Lowest level of a dodecomino with free and hard walls

· · · · · A ·
· · · B C D E
· F G H I J ·
K L · · · · ·

In the union of these 12 unit squares, a particle has the energy ∫|∇ψ|² + ∮αψ², so that ∂ψ/∂n + αψ = 0 on the boundary. Here α = ∞ (hard, ψ = 0) along the left of K and the bottom of E; and α = 0 (free, or Neumann) on every other wall. Bound the lowest eigenvalue λ, in the continuum. How does λ respond to a change of one wall?

Bounds are rounded outwards (lower ones down, upper ones up). Gaps come from the printed bounds.

Along a straight run of squares, the energy per unit probability is at least the lowest level of an interval with the same length and end coefficients.

direction | runs | length | α at the ends | level ≥
along x | A | 1 | 0, 0 | 0
along x | BCDE | 4 | 0, 0 | 0
along x | FGHIJ | 5 | 0, 0 | 0
along x | KL | 2 | 0, ∞ | 0.616
along y | ADJ | 3 | 0, 0 | 0
along y | BH, CI, FL | 2 | 0, 0 | 0
along y | E | 1 | 0, ∞ | 2.467
along y | G, K | 1 | 0, 0 | 0

No square's two runs are cheaper than A's, so slicing gives only λ ≥ 0.

From above, try a piecewise bilinear ψ with these corner values:

 ·  ·  ·  ·  · 10 11  ·
 ·  ·  · 20 18 11  7  2
 · 18 19 20 18 13  0  0
 0 12 17 20 18 12 10  ·
 0 10 14  ·  ·  ·  ·  ·

Summed over A to L, ∫|∇ψ|² = (52 + 24 + 226 + 552 + 184 + 166 + 34 + 24 + 184 + 580 + 736 + 160)/6 = 487 and ∫ψ² = (3442 + 13008 + 8212 + 2418 + 268 + 9880 + 13012 + 13008 + 8464 + 3016 + 1456 + 6400)/36 = 2294. So λ ≤ 487/2294 ≤ 0.2123.

Hersch's method gives each shared edge its own number p, and adds p∫ψ² over that edge to the energy on one side and −p∫ψ² on the other, which changes nothing in total. Each square then separates into intervals with these Robin coefficients at their ends (α at walls), and λ is at least the lowest square's level. The table gives each interval's two coefficients and its ground state, with rounded constants and coordinates measured within the square, and adds up the exact levels, each rounded down.

square | x ends: ground state | y ends: ground state | level ≥
A | (0, 0): 1 | (0.13, 0): cos(0.353(1−y)) | 0.124
B | (0, 0.07): cos(0.262x) | (0.05, 0): cos(0.222(1−y)) | 0.068 + 0.049 = 0.117
C | (−0.07, 0.23): cos(0.370x + 0.19) | (−0.02, 0): cosh(0.142(1−y)) | 0.136 − 0.021 = 0.115
D | (−0.23, 1.39): sin(0.774(1−x) + 0.51) | (−0.32, −0.13): cosh(0.691(1−y) − 0.19) | 0.598 − 0.478 = 0.120
E | (−1.39, 0): cosh(1.53(1−x)) | (∞, 0): sin(πy/2) | −2.334 + 2.467 = 0.133
F | (0, −0.28): cosh(0.555x) | (0.5, 0): cos(0.653(1−y)) | −0.309 + 0.426 = 0.117
G | (0.28, −0.12): cos(0.346x − 0.68) | (0, 0): 1 | 0.119
H | (0.12, 0.05): cos(0.408x − 0.29) | (0, −0.05): cosh(0.225y) | 0.166 − 0.051 = 0.115
I | (−0.05, 0.16): cos(0.314x + 0.16) | (0, 0.02): cos(0.141y) | 0.098 + 0.019 = 0.117
J | (−0.16, 0): cosh(0.411(1−x)) | (0, 0.32): cos(0.537y) | −0.169 + 0.288 = 0.119
K | (∞, −0.96): sin(0.345x) | (0, 0): 1 | 0.119
L | (0.96, 0): cos(0.848(1−x)) | (0, −0.5): cosh(0.772y) | 0.718 − 0.596 = 0.122

Hence λ ≥ 0.115, set by C and H. Subdividing tightens this. Each row below uses the optimal p on its grid for the lower bound, and Rayleigh–Ritz with piecewise biquadratic functions for the upper one. Graded parts grow as 1:3:5:… from both ends.

parts per side | numbers p | functions | lower | upper | gap/upper | time
1 | 13 | 65 | 0.118 | 0.180 | 34% | 8 ms
2 equal | 74 | 227 | 0.132 | 0.172 | 23% | 20 ms
4 graded | 340 | 839 | 0.146 | 0.164 | 11% | 40 ms
8 graded | 1448 | 3215 | 0.1535 | 0.1609 | 4.6% | 0.2 s
16 graded | 5968 | 12575 | 0.1567 | 0.1598 | 1.9% | 0.8 s

With a single wall changed, the same two methods give these enclosures of λ, for seven of the 16 walls.

wall | α | lower | upper
left of K | ∞ → 0 | 0.0554 | 0.0567
bottom of E | ∞ → 0 | 0.02736 | 0.02739
right of A | 0 → ∞ | 0.1984 | 0.2017
top of A | 0 → ∞ | 0.1909 | 0.1941
right of L | 0 → ∞ | 0.2134 | 0.2226
bottom of KL | 0 → ∞ | 0.1883 | 0.1940
top of FG | 0 → ∞ | 0.338 | 0.356